A bulk donor with Weyl spin–orbit coupling, in a Zeeman field

In effective atomic units, H = ½p² + σ·p − 0.2σ_z − 1/r, with Pauli matrices σ. Enclose E, the lowest level with J_z = L_z + σ_z/2 = 3/2, in the 3D continuum.

Bounds are rounded outwards (lower ones down, upper ones up). Gaps and percentages come from the printed numbers.

Without the attraction, H₀ has the lowest band ½p² − √(p_x² + p_y² + (p_z − 0.2)²). At its minimum the spin lies along the field, and the energy is E₀ = −1²/2 − 0.2 = −0.7.

Absorbing the coupling into a matrix gauge field costs at most (1 + 1 + 1)/2, so the diamagnetic inequality gives E ≥ −0.5 − 1.5 − 0.2 = −2.2. Giving 0.165p² to the attraction puts its lowest level in this sector, n = 2, at −0.125/0.33. Then the band of H₀ − 0.165p² starts at −1²/1.34 − 0.2 = −317/335. Together, E ≥ −1.3251. From above, the trial function r e^(−λr) with nℓ, m, spin = 2p, 1, ↑ has ⟨H⟩ = 0.5λ² − 0.5λ − 0.2, and λ = 0.5 gives E ≤ −0.325.

To prove E ≥ ε, show that H − ε has no negative eigenvalue. For a share t of the kinetic energy, write H − ε = [t(p² + λ²)/2 − 1/r] + W. The bracket is diagonal in the Sturmians, which are Coulomb functions with the common exponent λ and ⟨1/r⟩ = 1, here times i^ℓ. Its entries are tλn − 1, with n = radial nodes + ℓ + 1, so only the first few are negative. If W ≥ 0, then W ≥ WP(PWP)⁻¹PW for any projector P (Aronszajn), and with P on a few Sturmians that leaves a finite matrix. For one function φ, with w = ⟨s, Wφ⟩ on each Sturmian s, the determinant changes sign, so that one negative eigenvalue is lifted, if ⟨φ, Wφ⟩ + Σw²/(tλn − 1) < 0. Sturmians left out of a table have w = 0.

Take t = 0.28, λ = 1.5 and ε = −1.21. Then the band of H₀ − 0.14p² starts at −1²/1.44 − 0.2 = −161/180. That is at least ε + tλ²/2 = −0.895, so W ≥ 0. For the single Sturmian φ with nℓ, m, spin = 2p, 1, ↑,
  Wφ = [2.16/r + 0.085 + σ·p − 0.2σ_z]φ.
The table has each operator's element between s and φ at λ = 1. By scaling, w is their sum with the weights 0.085/1.5 ≈ 0.056667, 1 and −0.2/1.5 ≈ −0.13333, plus 2.16 for s = φ.
s (nℓ, m, spin) | overlap | σ·p | σ_z | w | tλn − 1 | w²/(tλn − 1)
2p, 1, ↑ | 2 | 0 | 2 | 2.007 | −0.16 | −25.18
3p, 1, ↑ | −1 | 0 | −1 | 0.07666 | 0.26 | 0.02260
3d, 2, ↓ | 0 | −2 | 0 | −2.000 | 0.26 | 15.38
3d, 1, ↑ | 0 | 1 | 0 | 1.000 | 0.26 | 3.846
The last column and ⟨φ, Wφ⟩ = 2.007 add up to −3.9 < 0. That lifts the bracket's only negative entry, so E ≥ −1.21.

Now P takes all Sturmians with n ≤ N. The upper bound is Rayleigh–Ritz's in the same shells, with its own λ, and both are checked in interval arithmetic.
N | functions | λ | t | lower | upper | gap/binding | seconds, given λ
2 | 1 | 1.4 | 0.3 | −1.21 | −0.32 | 2.7 | 0.009
3 | 4 | 1.4 | 0.24 | −1.106 | −0.962 | 0.44 | 0.009
4 | 9 | 1.2 | 0.255 | −1.056 | −1.006 | 0.15 | 0.01
6 | 25 | 1.2 | 0.239 | −1.0292 | −1.0250 | 0.013 | 0.01
8 | 49 | 1.2 | 0.237 | −1.02684 | −1.02654 | 9.2e-4 | 0.02
11 | 100 | 1.2 | 0.237 | −1.0266712 | −1.0266664 | 1.5e-5 | 0.03
15 | 196 | 1.2 | 0.23 | −1.026668628 | −1.026668608 | 6.1e-8 | 0.04
The binding energy obeys 0.326668608 ≤ E₀ − E ≤ 0.326668628, and relative gaps use its lower end. The earlier lower bounds fall short of the best upper one by 359% (diamagnetic inequality), 91% (shared kinetic energy) and 56% (one-function projection).

Perturbation theory from −1/8 adds −0.2 at first order, and −2.5 (ℓ = 2) at second order. Its total, −2.83, is below the best lower bound by 552% of the binding energy.

Keeping only the lowest angular momenta, at N = 11 and the same λ, with t searched afresh:
max ℓ | its weight in ψ at N = 15 (uncertified) | lower | upper
1 | 0.4934 | −1.22 | −0.32
2 | 0.4357 | −1.071 | −1.002
3 | 0.0648 | −1.0307 | −1.0242
4 | 0.0057 | −1.02687 | −1.02647
5 | 3.8e-4 | −1.026681 | −1.026654

The best Ritz function's moments (uncertified), with the first trial's in brackets, are ⟨1/r⟩ ≈ 0.528 (0.250), ⟨r⟩ ≈ 2.25 (5.00), ⟨σ·p⟩ ≈ −1.27 (0) and ⟨σ_z⟩ ≈ 0.637 (1.00).

Varying the Zeeman field:
Zeeman field | E₀ | binding at least | at most
0 | −0.5 | 0.43162 | 0.43163
0.1 | −0.6 | 0.36988 | 0.36989
0.2 | −0.7 | 0.32666 | 0.32667
0.4 | −0.9 | 0.27220 | 0.27222
0.8 | −1.3 | 0.21922 | 0.21923

The sector's lowest level of H + gσ_z is concave in g, and its slope is the mean ⟨σ_z⟩. So the chords between lower bounds at ±g and E ≤ −1.026668608 enclose that mean.
g | lower at g | lower at −g | mean ≥ | ≤
0.06 | −0.990797563 | −1.066824052 | 0.597 | 0.670
0.006 | −1.022870283 | −1.030509554 | 0.6330 | 0.6402
0.0006 | −1.026286859 | −1.027050823 | 0.63624 | 0.63703